Building the Kantorovich potential of four electrons on 9 sites of a diamond lattice

A finite lattice model has four electrons, at most one per site. With coordinates in units of 1/√3, the sites are A (1,1,0), B (2,0,1), C (0,2,1), D (3,1,2), E (1,3,2), F (0,0,3), G (2,2,3), H (1,1,4), J (3,3,4). The softened Coulomb pair energy 500/√(r² + 9) is rounded to w = 158, 146, 140, 132, 128, 121 at squared distances r² = 1, 8/3, 11/3, 16/3, 19/3, 8. The mean occupations are ρ = A 0.3, B 0.4, C 0.4, D 0.6, E 0.6, F 0.3, G 0.8, H 0.5, J 0.1. A plan is a mixture of configurations (lists of occupied sites) with these means, and V is the least mean repulsion of any plan. No quantum state with these occupations has less.

The pair energies are
    B   C   D   E   F   G   H   J
A 158 158 146 146 140 140 132 121
B     146 158 140 146 146 140 128
C         140 158 146 146 140 128
D             146 140 158 146 146
E                 140 158 146 146
F                     146 158 128
G                         158 158
H                             146

Given any potential u on the sites, call a configuration's repulsion minus its sum of u its net energy. If c is the lowest of the 126 net energies, averaging gives V ≥ c + Σ u_i ρ_i. Start from the Fermi–Amaldi potential, 3/4 of Σ_{j≠i} w_ij ρ_j, rounded: u = A 400, B 396, C 396, D 380, E 380, F 402, G 365, H 386, J 414. The lowest are ABFJ, ACFJ, with c = 821 − 400 − 396 − 402 − 414 = −791, so V ≥ −791 + 1539.8 = 748.8.

If every lowest configuration has at most k electrons in a set S, but ρ(S) > k, raising u on S by δ gains δ(ρ(S) − k), until a fuller configuration ties. Each step scans many sets for an S with a large gain. It lists the configurations that are lowest, then one that ties with them soonest and its present net energy. A site written twice counts double, and is raised by 2δ.
1. S = ABCDEFGH has ρ = 3.9 but gets 3 from ABFJ, ACFJ. ABFH has 4 there, at 874 − 400 − 396 − 402 − 386 = −710, so δ = 81. Now u = (481, 477, 477, 461, 461, 483, 446, 467, 414), c = −1034, V ≥ 821.7.
2. S = G has ρ = 0.8 but gets none from ABFH, ABFJ, ACFH, ACFJ. ABFG has 1 there, at 876 − 481 − 477 − 483 − 446 = −1011, so δ = 23. Now u = (481, 477, 477, 461, 461, 483, 469, 467, 414), c = −1034, V ≥ 840.1.
3. S = BDEGJ has ρ = 2.5 but gets at most 2 from ABFG, ABFH, ABFJ, ACFG, ACFH, ACFJ. BEFG has 3 there, at 876 − 477 − 461 − 483 − 469 = −1014, so δ = 20. Now u = (481, 497, 477, 481, 481, 483, 489, 467, 434), c = −1074, V ≥ 850.1.
4. S = CDEGHJ has ρ = 3 but gets at most 2 from ABFG, ABFJ, BEFG. BCGH has 3 there, at 876 − 497 − 477 − 489 − 467 = −1054, so δ = 20. Now u = (481, 497, 497, 501, 501, 483, 509, 487, 454), c = −1114, V ≥ 870.1.
5. S = ADEGHJ has ρ = 2.9 but gets 2 from BCGH, BEFG, CDFG. ADEH has 4 there, at 862 − 481 − 501 − 501 − 487 = −1108, so δ = 6/2 = 3. Now u = (484, 497, 497, 504, 504, 483, 512, 490, 457), c = −1120, V ≥ 872.8.
6. S = AGJ has ρ = 1.2 but gets 1 from ADEH, BCGH, BEFG, CDFG. ADFG has 2 there, at 870 − 484 − 504 − 483 − 512 = −1113, so δ = 7. Now u = (491, 497, 497, 504, 504, 483, 519, 490, 464), c = −1127, V ≥ 874.2.
7. S = ABCDEGJ has ρ = 3.2 but gets 3 from ADEH, ADFG, AEFG, BCGH, BEFG, CDFG. BCGJ has 4 there, at 852 − 497 − 497 − 519 − 464 = −1125, so δ = 2. Now u = (493, 499, 499, 506, 506, 483, 521, 490, 466), c = −1133, V ≥ 874.6.
8. S = DEGJ has ρ = 2.1 but gets at most 2 from ADEH, ADFG, AEFG, BCGH, BCGJ, BEFG, CDFG. ADEG has 3 there, at 894 − 493 − 506 − 506 − 521 = −1132, so δ = 1. Now u = (493, 499, 499, 507, 507, 483, 522, 490, 467), c = −1135, V ≥ 874.7.
9. S = GH has ρ = 1.3 but gets 1 from ADEG, ADEH, ADFG, AEFG, BCGJ, BEFG, CDFG. BCGH has 2 there, at 876 − 499 − 499 − 522 − 490 = −1134, so δ = 1. Now u = (493, 499, 499, 507, 507, 483, 523, 491, 467), c = −1136, V ≥ 875.
10. S = BCDDEEFGGHHJJ has ρ = 6.3 but gets at most 6 from ADEG, ADEH, ADFG, AEFG, BCGH, BCGJ, BEFG, CDFG. BEGH has 7 there, at 888 − 499 − 507 − 523 − 491 = −1132, so δ = 4. Now u = (493, 503, 503, 515, 515, 487, 531, 499, 475), c = −1160, V ≥ 876.2.

The lowest configurations can now be mixed into ρ, and such a plan attains the bound:
probability | configuration | repulsion | sum of u
0.3 | BCGH | 146 + 146 + 140 + 146 + 140 + 158 = 876 | 2036
0.3 | DEFG | 146 + 140 + 158 + 140 + 158 + 146 = 888 | 2048
0.2 | ADEH | 146 + 146 + 132 + 146 + 146 + 146 = 862 | 2022
0.1 | ADEG | 146 + 146 + 140 + 146 + 158 + 158 = 894 | 2054
0.1 | BCGJ | 146 + 146 + 128 + 146 + 128 + 158 = 852 | 2012
Hence V = 0.3·876 + 0.3·888 + 0.2·862 + 0.1·894 + 0.1·852 = 876.2, which is 150.51 below the mean field, Σ_{i<j} w_ij ρ_i ρ_j = 1026.71. Relative to that 150.51, the gap was 85% initially, 24% after step 2, 2.3% after step 5, 1.0% after step 8 and 0.80% after step 9.

Other starting points would have given:
trial potential | u, rounded | lowest | V ≥ | gap
zero | 0, 0, 0, 0, 0, 0, 0, 0, 0 | ABFJ, ACFJ, ADFJ, AEFJ | 821 | 37%
the Hartree potential Σ_{j≠i} w_ij ρ_j | 534, 528, 528, 507, 507, 535, 487, 515, 552 | ABFJ, ACFJ | 725.8 | 99.927%
the potential of ρ less the one unit of charge nearest the site (its own first) | 423, 433, 433, 443, 443, 427, 455, 436, 411 | BEFJ, CDFJ | 870.1 | 4.1%